A one-dimensional cluster A₂B₂C with contact forces

The real line holds two bosons A of mass 3, two bosons B of mass 2 and one particle C of mass 1. H = Σpᵢ²/2mᵢ + Σgᵢⱼδ(xᵢ − xⱼ) over ten pairs (ħ = 1), where g(AA) = −3, g(AB) = −2, g(AC) = −4, g(BB) = −2 and g(BC) = 0. Is A₂B₂C stable, and where is the bottom E of its spectrum?

Decimal bounds, including those on the margin of stability, are rounded outwards (lower ones down, upper ones up). Percentages come from the printed bounds.

A pair of reduced mass μ has the cusp exp(−κ|x|), with κ = −μg: κ(AA) = 3 × 3/2 = 9/2, κ(AB) = 2 × 6/5 = 12/5, κ(AC) = 4 × 3/4 = 3, κ(BB) = 2 × 1 = 2 and κ(BC) = 0 × 2/3 = 0. So A₂ is bound at −½ × 9/2 × 3 = −27/4, AB is bound at −½ × 12/5 × 2 = −12/5, AC is bound at −½ × 3 × 4 = −6 and B₂ is bound at −½ × 2 × 2 = −2.

Hall–Post: the internal kinetic energy is the sum of the pairs' relative ones with weights (mᵢ + mⱼ)/11, and each weight divides that pair's energy. That gives E ≥ −(27/4)/(6/11) − 4 × (12/5)/(5/11) − 2 × 6/(4/11) − 2/(4/11) = −14399/200 = −71.9950.

Barta: E is at least the least Hψ/ψ of any positive ψ. The product ψ of the ten cusps cancels every δ, and decays in each gap at the rate a = Σκ of the pairs spanning it. With vᵢ = −∂ᵢ ln ψ/mᵢ, the 16 orderings up to reflection have
ordering | a | v | Hψ/ψ = −Σ½mv² | probability, rounded to sum to 1
AABBC | 123/10, 78/5, 64/5, 6 | −41/10, −11/10, 7/5, 17/5, 6 | −1171/20 | 0.0500
AABCB | 123/10, 78/5, 64/5, 34/5 | −41/10, −11/10, 7/5, 6, 17/5 | −1171/20 | 0.0441
AACBB | 123/10, 78/5, 48/5, 34/5 | −41/10, −11/10, 6, 7/5, 17/5 | −1171/20 | 0.0588
ABABC | 123/10, 143/10, 64/5, 6 | −41/10, −1, 1/2, 17/5, 6 | −1123/20 | 0.0545
ABACB | 123/10, 143/10, 64/5, 34/5 | −41/10, −1, 1/2, 6, 17/5 | −1123/20 | 0.0481
ABBAC | 123/10, 143/10, 123/10, 6 | −41/10, −1, 1, 21/10, 6 | −5183/100 | 0.0568
ABBCA | 123/10, 143/10, 123/10, 123/10 | −41/10, −1, 1, 0, 41/10 | −5243/100 | 0.0277
ABCAB | 123/10, 143/10, 143/10, 34/5 | −41/10, −1, 0, 5/2, 17/5 | −943/20 | 0.0431
ABCBA | 123/10, 143/10, 143/10, 123/10 | −41/10, −1, 0, 1, 41/10 | −5243/100 | 0.0119
ACABB | 123/10, 123/10, 48/5, 34/5 | −41/10, 0, 9/10, 7/5, 17/5 | −799/20 | 0.0746
ACBAB | 123/10, 123/10, 143/10, 34/5 | −41/10, 0, −1, 5/2, 17/5 | −943/20 | 0.0501
BAABC | 34/5, 143/10, 64/5, 6 | −17/5, −5/2, 1/2, 17/5, 6 | −5087/100 | 0.0987
BAACB | 34/5, 143/10, 64/5, 34/5 | −17/5, −5/2, 1/2, 6, 17/5 | −5087/100 | 0.0870
BABAC | 34/5, 143/10, 123/10, 6 | −17/5, −5/2, 1, 21/10, 6 | −931/20 | 0.1027
BACAB | 34/5, 143/10, 143/10, 34/5 | −17/5, −5/2, 0, 5/2, 17/5 | −4187/100 | 0.0390
BBAAC | 34/5, 48/5, 123/10, 6 | −17/5, −7/5, −9/10, 21/10, 6 | −787/20 | 0.1529
The least value, in AABBC, AABCB and AACBB, proves E ≥ −1171/20 = −58.5500. The probabilities go as 1/Πa, halved for ABCBA and BACAB with no separate mirror image, and averaging with their unrounded values gives E ≤ −48.9856.

The v need not be a gradient. Squaring ∂ᵢ + mᵢvᵢ proves E ≥ −max Σ½mv² whenever the separation speeds of two neighbours, before and after their exchange, add up to at least −2g: 6 for AA, 4 for AB, 8 for AC, 4 for BB and 0 for BC. The optimum rounds to this, with v reversed and negated in mirror images.
ordering | v | Σ½mv²
AABBC | −3.88, −0.88, 1.26, 3.26, 5.2 | 49.4784
AABCB | −3.9, −0.9, 1.49, 5.11, 3.17 | 49.35505
AACBB | −3.9, −0.9, 4.97, 1.35, 3.35 | 49.42545
ABABC | −3.83, −1.2, 0.66, 3.23, 5.44 | 49.32645
ABACB | −3.89, −1.01, 0.6, 5.44, 3.23 | 49.48795
ABBAC | −3.84, −1.25, 0.75, 2.18, 6.01 | 49.43205
ABBCA | −3.89, −1.11, 0.89, −0.11, 4.06 | 49.4538
ABCAB | −4.09, −1.06, −0.58, 2.58, 3.61 | 49.40065
ABCBA | −3.97, −1, 0, 1, 3.97 | 49.2827
ACABB | −4.44, −1.07, 1.06, 1.79, 3.79 | 49.39645
ACBAB | −4.2, −0.36, −0.84, 2.43, 3.65 | 49.41025
BAABC | −3.68, −2.31, 0.69, 3.19, 5.82 | 49.373
BAACB | −3.51, −2.39, 0.61, 5.89, 3.26 | 49.42005
BABAC | −3.71, −2.3, 0.69, 2.19, 6.35 | 49.5306
BACAB | −3.69, −2.72, 0, 2.72, 3.69 | 49.4274
BBAAC | −3.79, −1.79, −0.78, 2.22, 6.85 | 49.33465
In BBAAC, for instance, BB has 2 × 2 = 4, BA has 1.01 + 2.99 = 4 with BABAC, AA has 2 × 3 = 6 and AC has 4.63 + 3.37 = 8 with BBACA. Hence E ≥ −49.5306.

For an upper bound, let the rate in a gap depend freely on the two groups that it separates: a = 12.1 for A–AB₂C, 7.1 for B–A₂BC, 6.1 for C–A₂B₂, 15.1 for A₂–B₂C, 14.4 for AB–ABC, 12.8 for AC–AB₂, 10.3 for B₂–A₂C and 12.5 for BC–A₂B.
ordering | probability, rounded to sum to 1 | v | Σ½mv² | contacts Σga
AABBC | 0.0565 | −121/30, −1, 1.3, 3.2, 6.1 | 56.44 | −36.3 − 30.2 − 25 = −91.5
AABCB | 0.0486 | −121/30, −1, 1.3, 5.4, 3.55 | 54.77 | −36.3 − 30.2 = −66.5
AACBB | 0.0590 | −121/30, −1, 4.8, 1.6, 3.55 | 52.58 | −36.3 − 60.4 − 14.2 = −110.9
ABABC | 0.0593 | −121/30, −1.15, 19/30, 3.2, 6.1 | 55.17 | −24.2 − 28.8 − 25 = −78
ABACB | 0.0509 | −121/30, −1.15, 19/30, 5.4, 3.55 | 53.51 | −24.2 − 28.8 − 50 = −103
ABBAC | 0.0579 | −121/30, −1.15, 0.8, 67/30, 6.1 | 52.45 | −24.2 − 28.8 − 25.6 − 24.4 = −103
ABBCA | 0.0292 | −121/30, −1.15, 0.8, 0.7, 121/30 | 51.01 | −24.2 − 28.8 − 48.4 = −101.4
ABCAB | 0.0442 | −121/30, −1.15, 0, 73/30, 3.55 | 47.21 | −24.2 − 57.6 − 14.2 = −96
ABCBA | 0.0130 | −121/30, −1.15, 0, 1.15, 121/30 | 51.45 | −24.2 − 24.2 = −48.4
ACABB | 0.0695 | −121/30, −0.7, 5/6, 1.6, 3.55 | 40.85 | −48.4 − 51.2 − 20.6 − 14.2 = −134.4
ACBAB | 0.0497 | −121/30, −0.7, −0.8, 73/30, 3.55 | 46.77 | −48.4 − 28.8 − 14.2 = −91.4
BAABC | 0.1010 | −3.55, −73/30, 19/30, 3.2, 6.1 | 50.93 | −14.2 − 43.2 − 25 = −82.4
BAACB | 0.0868 | −3.55, −73/30, 19/30, 5.4, 3.55 | 49.27 | −14.2 − 43.2 − 50 = −107.4
BABAC | 0.0987 | −3.55, −73/30, 0.8, 67/30, 6.1 | 48.21 | −14.2 − 28.8 − 25.6 − 24.4 = −93
BACAB | 0.0377 | −3.55, −73/30, 0, 73/30, 3.55 | 42.97 | −14.2 − 57.6 − 57.6 − 14.2 = −143.6
BBAAC | 0.1380 | −3.55, −1.6, −5/6, 67/30, 6.1 | 42.29 | −14.2 − 20.6 − 38.4 − 24.4 = −97.6
The unrounded entries give E ≤ −49.1721, and sums of 3, 8 and 24 such functions, with identical particles told apart and then symmetrized, give −49.2092, −49.2607 and −49.2768 (3.6 s).

Against E ≤ −49.2768, relative gaps are 46% for Hall–Post, 19% for Barta and 0.27% for the unrounded v, whose bound is −49.4112 (50 ms). Uncertified, the optimum's multipliers (and the trial state) give probability 0.122 (0.129) to BBAAC, 0.101 (0.101) to BAABC and 0.095 (0.097) to BABAC, the trial state's three likeliest orderings, while ⟨δ⟩ is 6.45 (6.45) for AA, 4.49 (4.49) for AB, 4.48 (4.44) for AC, 3.84 (3.83) for BB and 2.85 (2.89) for BC.

The same bound on the fragments gives thresholds of at least −34.0749 for B + A₂BC, at least −29.4451 for C + A₂B₂, at least −27.3724 for B₂ + A₂C, at least −15.4338 for A + AB₂C, at least −15.0652 for AC + AB₂, at least −14.8098 for BC + A₂B, at least −10.9823 for AB + ABC and at least −8.7501 for A₂ + B₂C. So A₂B₂C is stable, by at least 15.2019, or about 31% of |E|.